Free energy of a spin-3/2 Heisenberg cluster of six sites

Quantum spins a, b, c, d, e, f of size 3/2 have H = ΣJ S·S′ = a·b + a·c + d·e + d·f + 2 (a·d + b·c + e·f). With ħ and Boltzmann's constant 1, bound F = −T ln Z at T = 8.

Bounds are rounded outwards (lower ones down, upper ones up), and the gaps between them come from the printed numbers.

There are 4⁶ = 4096 states. With X = S(S + 1) = 15/4, the means mₙ of Hⁿ over them are m₁ = 0, m₂ = ΣJ²XX′/3 = (4×(15/4)² + 3×4×(15/4)²)/3 = 75 and, with two triangles, abc and def, m₃ = (2/3)ΣΠ(JX) − ΣJ³XX′/6 = (2/3)(2×3375/32) − (1575/4)/6 = 75. Exact integer traces give the next ones as 468795/32, 333375/8, 265755135/64, 2661198435/128.

Adding angular momenta, a·(b + c) ≥ −6, 2 a·d ≥ −15/2, 2 b·c ≥ −15/2, d·(e + f) ≥ −6 and 2 e·f ≥ −15/2, so H ≥ −69/2. Parallel spins give the ceiling 45/2.

Z/4096 is the mean over the spectrum of φ(x) = exp(−(1/8)x), whose derivatives alternate in sign. A Gauss, Radau or Lobatto rule replaces the spectrum by a few weighted nodes with the same first K moments. It fixes none, one or both of those two ends as nodes, and the others are the roots of an orthogonal polynomial. By Hermite's remainder it overestimates Z if it has a node at −69/2, and otherwise underestimates it.
K = 2: Radau gives (100/1687) φ(−69/2) + 0.9407 φ(50/23) ≈ 4.4236 + 0.7169, so F ≥ −79.640.
   Radau gives (27/31) φ(−10/3) + (4/31) φ(45/2) ≈ 1.321 + 0.008, so F ≤ −68.817.
K = 3: Lobatto gives 0.023164 φ(−69/2) + 0.8865 φ(−260/187) + 0.09030 φ(45/2) ≈ 1.729 + 1.055 + 0.005, so F ≥ −74.748.
   Gauss, from the roots of x² − x − 75, gives 0.5288195 φ((1 − √301)/2) + 0.47118 φ((1 + √301)/2) ≈ 1.469212 + 0.149666, so F ≤ −70.395.
K = 4: Radau, from the roots of 122640x² − 561779x − 8243350, gives 0.0060763 φ(−69/2) + 0.61836 φ(−6.2221) + 0.37556 φ(10.803) ≈ 0.4535 + 1.3459 + 0.0973, so F ≥ −71.664.
   Radau, from the roots of 8720x² + 48559x − 463070, gives 0.363958 φ(−10.5854) + 0.5982 φ(5.017) + 0.03785 φ(45/2) ≈ 1.3668 + 0.3195 + 0.0023, so F ≤ −70.733.
K = 5: Lobatto, from the roots of x² + 2.41873x − 57.4840, gives 0.00230234 φ(−69/2) + 0.446430 φ(−8.88703) + 0.52126 φ(6.4683) + 0.03001 φ(45/2) ≈ 0.17182 + 1.35582 + 0.23223 + 0.00180, so F ≥ −71.073.
   Gauss, from the roots of x³ − 2.390771x² − 192.9405x + 104.3079, gives 0.2191590 φ(−13.03045) + 0.61105 φ(0.53784) + 0.16979 φ(14.883) ≈ 1.11723 + 0.57132 + 0.02642, so F ≤ −70.857.
K = 6: Radau, from the roots of x³ − 6.658405x² − 173.3917x + 391.1604, gives 0.000779526 φ(−69/2) + 0.2887978 φ(−11.45654) + 0.57912 φ(2.1369) + 0.131306 φ(15.978) ≈ 0.05817 + 1.20930 + 0.44337 + 0.01782, so F ≥ −70.921.
   Radau, from the roots of x³ + 7.0922x² − 140.13x − 399.28, gives 0.13949 φ(−14.755) + 0.5433 φ(−2.629) + 0.2990 φ(10.29) + 0.01817 φ(45/2) ≈ 0.8822 + 0.7547 + 0.0826 + 0.0011, so F ≤ −70.883.

Twenty traces took 15 s. Gaps are relative to −T ln 4096 − F, which is 4.35 at the last row's midpoint.
K | F ≥ | F ≤ | gap
6 | −70.921 | −70.883 | 0.87%
7 | −70.8952 | −70.8889 | 0.14%
8 | −70.89095 | −70.88998 | 0.022%
9 | −70.89028 | −70.89014 | 0.0032%
10 | −70.890187 | −70.890169 | 0.00041%
11 | −70.8901746 | −70.8901727 | 4.4×10⁻⁵%
For the lower bound at K = 6, the bond-by-bond floor −75/2 gives −70.928, and the floor −22.51 from a certified diagonalization gives −70.901.

The susceptibility has χT = tr M²e^(−H/T)/Z, with M = ΣSᶻ. The same rules bound that trace, on the spectrum weighted by M², and it is divided by the opposite bound on Z. The mean of M² over all states is ΣX/3 = 15/2, that of M²H is (2/9)ΣJXX′ = 125/4, and higher powers of H give 5425/8, 58855/8, 10309025/64, 315270875/128. With K = 12:
T | F ≥ | F ≤ | χT ≥ | χT ≤
32 | −267.326 | −267.325 | 6.580 | 6.581
16 | −135.359 | −135.358 | 5.776 | 5.777
8 | −70.891 | −70.890 | 4.488 | 4.489
4 | −41.015 | −41.014 | 2.879 | 2.880
2 | −28.89 | −28.67 | 1.35 | 1.81